Weighted clusters for the spin-1/2 ring-exchange model on the triangle-decorated Union Jack lattice, J = (1, 1, 1, 1, 1), K = 0.1

Spins 1/2 sit on the infinite Union Jack lattice with an extra site joined to both ends of every bond. Its 2D cell has eight sites (A, B, C1, C2, D1 to D4), and A(1,0) is A shifted by (1,0) cells. Each cell's 18 bonds form five symmetry classes:
class 1, J₁ = 1: A–A(1,0), A–A(0,1) (original bonds, making a connected net)
class 2, J₂ = 1: A–C1, A–C1(−1,0), A–C2, A–C2(0,1) (making a connected net)
class 3, J₃ = 1: A–B, A–B(−1,0), A–B(0,1), A–B(−1,1) (original bonds, making a connected net)
class 4, J₄ = 1: A–D1, A–D2, A–D3, A–D4(−1,0) (making four-arm stars)
class 5, J₅ = 1: B–D1, B–D2(0,−1), B–D3(1,−1), B–D4 (making four-arm stars)
H = Σ J Sᵢ·Sⱼ + K Σ R counts each bond once, with K = 0.1 and ħ = 1. Each cell has a term R on the ring A–A(0,1)–A(1,1)–A(1,0). It is the cyclic permutation of the four spins plus its inverse. Bound the ground-state energy per site, e.

Bounds are rounded outwards (lower ones down, upper ones up), and a tiny safety margin can shift even round values. Unless stated otherwise, gaps and percentages come from the printed numbers.

Let c₁, c₂, c₃, c₄, c₅ be the means of ⟨S·S⟩ over each class and r that of ⟨R⟩ over the rings. Then e = 0.25 c₁ + 0.5 c₂ + 0.5 c₃ + 0.5 c₄ + 0.5 c₅ + 0.0125 r. One bond has S·S = −3/4, 1/4 at total spin 0, 1, with levels −0.75, 0.25. R lies between −2 and 2. Term by term, e ≥ −(9/4) × 0.75 − (1/8) × 0.2 = −1.7125.

Any state bounds e from above. These repeat a unit along the given cell vectors, perhaps with commuting or disjoint gates on top, so that interval arithmetic can evaluate them on the infinite lattice.
optimized unit | repeated by | e ≤
16 unentangled spins | (1,1) (1,−1) | −0.2798
one 16-site cluster | (1,1) (1,−1) | −0.3577
one 16-site cluster joined by three 4-site gates | (1,1) (1,−1) | −0.3814

For Anderson's cluster bound, spread one cell's total couplings, 2 for c₁, 4 for c₂, 4 for c₃, 4 for c₄, 4 for c₅ and 0.1 for r, over the matching terms in a cluster, to make an operator W. Averaged over its symmetry copies, ⟨W⟩ = 8e in the ground state, so e ≥ λ/8 for its lowest eigenvalue λ. The weights can be tuned, and other terms added with weights that cancel over equivalent places, since neither changes that average. These are five of 38 clusters tried with tuned weights, each the best trade-off of bound and simplicity in its size range, except IV, picked as a weaker contrast:
I, D1 with its two neighbours and seven further sites: D1, A, B, A(1,−1), A(1,0), A(0,−1), C1, C2, D4, D2(0,−1)
II, D1 with its two neighbours and nine further sites: D1, A, B, D3, B(−1,1), A(1,−1), A(1,0), A(0,−1), C1, C2, D4, D2(0,−1)
III, B with its eight neighbours and four further sites: B, A, A(1,0), A(0,−1), A(1,−1), D1, D4, D2(0,−1), D3(1,−1), C1, C2, C1(0,−1), C2(1,0)
IV, C1 with its two neighbours and ten further sites: C1, A, A(1,0), B, B(0,1), D1, D2, D4, D3(1,0), A(0,1), A(0,−1), A(1,1), A(1,−1)
V, B with its eight neighbours and five further sites: B, D1, A, A(1,0), A(0,−1), A(1,−1), D3(1,−1), D4, D2(0,−1), C1(0,−1), C2(1,0), C1, C2, D3

The table has certified lower bounds on e, with the number of free weights in brackets. The gap is from a row's best bound to the best trial state's energy, relative to 0.3845, that state's depth below the infinite-temperature energy 0.003125.
cluster | sites | bonds by class | equal weights | tuned weights | added pair terms | added four-site terms | gap | seconds
I | 10 | 4+4+4+3+3 | −0.6099 | −0.5099 (6) | −0.5068 (12) | −0.5017 (115) | 31% | 2
II | 12 | 4+4+5+4+4 | −0.6060 | −0.4841 (9) | −0.4832 (16) | not run | 26% | 0.8
III | 13 | 4+8+4+4+4 | −0.4926 | none free | none free | none free | 29% | 0.2
IV | 13 | 7+2+8+4+4 | −0.6606 | −0.5284 (3) | −0.5284 (4) | not run | 38% | 0.9
V | 14 | 4+8+4+5+4 | −0.4930 | −0.4730 (11) | −0.4708 (31) | not run | 23% | 5
On V, tuned weights close 18% of the gap from −0.4930 and added pair terms 2.0%. The 12 sites of II beat the 13 of IV by 0.0452.

Number the sites of V from 1 to 14. Each row's terms share its weight evenly.
for | terms | equal weight | mean in a ground state of that W | tuned weight
c₁ | 3–4, 3–5 | 1 | −0.038 | 1.62
c₁ | 4–6, 5–6 | 1 | −0.012 | 0.38
c₂ | 3–12, 3–13 | 1 | −0.096 | 2.05
c₂ | 4–11, 5–10 | 1 | −0.254 | 0.45
c₂ | 4–12, 5–13 | 1 | −0.440 | 1.08
c₂ | 6–10, 6–11 | 1 | −0.325 | 0.42
c₃ | 1–3 | 1 | −0.038 | 1.56
c₃ | 1–4, 1–5 | 2 | 0.0002 | 1.72
c₃ | 1–6 | 1 | 0.008 | 0.72
c₄ | 2–3 | 0.8 | −0.131 | 1.59
c₄ | 3–14 | 0.8 | −0.652 | 0.76
c₄ | 4–8, 5–9 | 1.6 | −0.382 | 1.16
c₄ | 6–7 | 0.8 | −0.431 | 0.49
c₅ | 1–2 | 1 | −0.437 | 1.35
c₅ | 1–7 | 1 | −0.222 | 0.82
c₅ | 1–8, 1–9 | 2 | −0.255 | 1.83
r | 5–3–4–6 | 0.1 | 0.038 | 0.1
Equal weights let c₄ be −0.652 on 3–14 but −0.131 on the equivalent 2–3. Tuning gives these two terms the weights 0.76 and 1.6, and both means become −0.346 in a mixture of the tuned W's lowest states. For total Sᶻ = 0, 1, 2, 3, 4, W's lowest levels are −3.7840, −3.7840, −3.7834, −3.7358, −3.3949, and no other sector goes below the least of them. With these rounded weights, interval Cholesky factorization proves W ≥ −3.7841, so e ≥ −0.4731. The table's −0.4730 comes from a separate certificate, with the weights tuned to seven decimals.

That optimum still tells apart operators that the lattice makes equivalent. Added terms equalize the sets (a), (b) and (c) in turn, each the best of up to four tried, using eight of the 20 further free weights.
set | added terms | mean just before its turn | weight
(a) | S·S on 2–12, 2–13 | 0.138 | 0.3
(a) | S·S on 7–10, 7–11 | 0.070 | −0.02
(a) | S·S on 8–11, 9–10 | 0.085 | −0.09
(a) | S·S on 8–12, 9–13 | 0.087 | −0.19
(b) | S·S on 10–11 | −0.025 | −0.06
(b) | S·S on 10–13, 11–12 | 0.052 | −0.04
(b) | S·S on 12–13 | 0.113 | 0.1
(c) | S·S on 3–10, 3–11 | −0.011 | −0.1
(c) | S·S on 4–10, 5–11 | 0.006 | −0.03
(c) | S·S on 4–13, 5–12 | 0.024 | 0.11
(c) | S·S on 6–12, 6–13 | 0.016 | 0.02
The 17 earlier weights are now 1.63, 0.37, 2.26, 0.4, 0.94, 0.4, 1.58, 1.68, 0.74, 1.64, 0.81, 1.09, 0.46, 1.28, 0.82, 1.9, 0.1. With this rounding, W ≥ −3.7708, so e ≥ −0.4714, a gain of 0.0017. With unrounded weights, the three steps bring 57%, 29% and 14% of the gain. The table's −0.4708 comes from a separate certificate, with all 31 free weights tuned to seven decimals.

The best lower bound is the table's entry for V with added pair terms, whose certificate isn't printed. So −0.4708 ≤ e ≤ −0.3814, which is 0.1016 to 0.1910 below the unentangled state's −0.2798.
uncertified mean | optimum of cluster V | best trial state | difference × coefficient in e
c₁ | −0.0448 | 0.0036 | 0.0121
c₂ | −0.2773 | −0.2326 | 0.0224
c₃ | −0.0047 | 0.0449 | 0.0248
c₄ | −0.3425 | −0.2477 | 0.0474
c₅ | −0.2898 | −0.3396 | −0.0249
r | −0.1914 | 0.4116 | 0.0075
The last column adds up to 0.0893, which differs from cluster V's gap of 0.0894 owing to rounding.

Retuning cluster II, without added terms, at other values of K gives these bounds, beside some of its uncertified means:
K | e ≥ | r
−0.5 | −0.5706 | 1.74
−0.3 | −0.5289 | 1.58
−0.1 | −0.4931 | 1.24
0.3 | −0.5158 | −1.57
0.5 | −0.5589 | −1.80
0.9 | −0.6520 | −1.91